Building the Kantorovich potential of four electrons on 7 sites of a triangular lattice

A finite lattice model has four electrons, at most one per site. Along two unit vectors at 60°, the sites are A (3,0), B (0,1), C (1,1), D (2,1), E (0,2), F (1,2), G (0,3):

       A
  B C D
   E F
    G

The softened Coulomb pair energy 500/√(r² + 4) is rounded to w = 224, 189, 177, 151, 139 at squared distances r² = 1, 3, 4, 7, 9. The mean occupations are ρ = A 0.95, B 0.4, C 0.9, D 0.65, E 0.4, F 0.45, G 0.25. A plan is a mixture of configurations (lists of occupied sites) with these means, and V is the least mean repulsion of any plan. No quantum state with these occupations has less.

The pair energies are
    B   C   D   E   F   G
A 151 189 224 151 177 139
B     224 177 224 189 177
C         224 224 224 189
D             189 224 177
E                 224 224
F                     224

Given any potential u on the sites, call a configuration's repulsion minus its sum of u its net energy. If c is the lowest of the 35 net energies, averaging gives V ≥ c + Σ u_i ρ_i. Start from u = 0. The lowest configuration is ABDG, so V ≥ c = 151 + 224 + 139 + 177 + 177 + 177 = 1045.

If every lowest configuration has at most k electrons in a set S, but ρ(S) > k, raising u on S by δ gains δ(ρ(S) − k), until a fuller configuration ties. Each step scans many sets for an S with a large gain. It lists the configurations that are lowest, then one that ties with them soonest and its present net energy.
1. S = CDF has ρ = 2 but gets 1 from ABDG. ABDF has 2 there, at 1142, so δ = 97. Now u = (0, 0, 97, 97, 0, 97, 0), c = 948, V ≥ 1142.
2. S = E has ρ = 0.4 but gets none from ABDF, ABDG, ACDG, ACFG. ACEF has 1 there, at 1189 − 97 − 97 = 995, so δ = 47. Now u = (0, 0, 97, 97, 47, 97, 0), c = 948, V ≥ 1160.8.
3. S = BCDE has ρ = 2.35 but gets at most 2 from ABDF, ABDG, ACDG, ACEF, ACFG, ADEF. ACDE has 3 there, at 1201 − 97 − 97 − 47 = 960, so δ = 12. Now u = (0, 12, 109, 109, 59, 97, 0), c = 924, V ≥ 1165.
4. S = BC has ρ = 1.3 but gets at most 1 from ABDF, ABDG, ACDE, ACDG, ACEF, ADEF. BCDF has 2 there, at 1262 − 12 − 109 − 109 − 97 = 935, so δ = 11. Now u = (0, 23, 120, 109, 59, 97, 0), c = 913, V ≥ 1168.3.
5. S = ABC has ρ = 2.25 but gets 2 from ABDF, ABDG, ACDE, ACDG, ACEF, BCDF. ABCF has 3 there, at 1154 − 23 − 120 − 97 = 914, so δ = 1. Now u = (1, 24, 121, 109, 59, 97, 0), c = 911, V ≥ 1168.55.

The lowest configurations can now be mixed into ρ, and such a plan attains the bound:
probability | configuration | repulsion | sum of u
0.3 | ACDE | 189 + 224 + 151 + 224 + 224 + 189 = 1201 | 290
0.25 | ABCF | 151 + 189 + 177 + 224 + 189 + 224 = 1154 | 243
0.2 | ACDG | 189 + 224 + 139 + 224 + 189 + 177 = 1142 | 231
0.1 | ACEF | 189 + 151 + 177 + 224 + 224 + 224 = 1189 | 278
0.05 | ABDF | 151 + 224 + 177 + 177 + 189 + 224 = 1142 | 231
0.05 | ABDG | 151 + 224 + 139 + 177 + 177 + 177 = 1045 | 134
0.05 | BCDF | 224 + 177 + 189 + 224 + 224 + 224 = 1262 | 351
Hence V = 0.3·1201 + 0.25·1154 + 0.2·1142 + 0.1·1189 + 0.05·1142 + 0.05·1045 + 0.05·1262 = 1168.55, which is 145.29 below the mean field, Σ_{i<j} w_ij ρ_i ρ_j ≈ 1313.84. Relative to that 145.29, the gap was 85% initially, 18% after step 1, 2.4% after step 3 and 0.17% after step 4.

Other starting points would have given:
trial potential | u, rounded | lowest | V ≥ | gap
the Hartree potential Σ_{j≠i} w_ij ρ_j | 551, 679, 652, 706, 714, 737, 678 | BDFG | 995.5 | 119%
the Fermi–Amaldi potential, 3/4 of Σ_{j≠i} w_ij ρ_j | 413, 509, 489, 529, 536, 552, 509 | BDFG | 1038.95 | 89%
the potential of ρ less the one unit of charge nearest the site (its own first) | 540, 545, 630, 627, 580, 613, 510 | ABDF | 1157.9 | 7.3%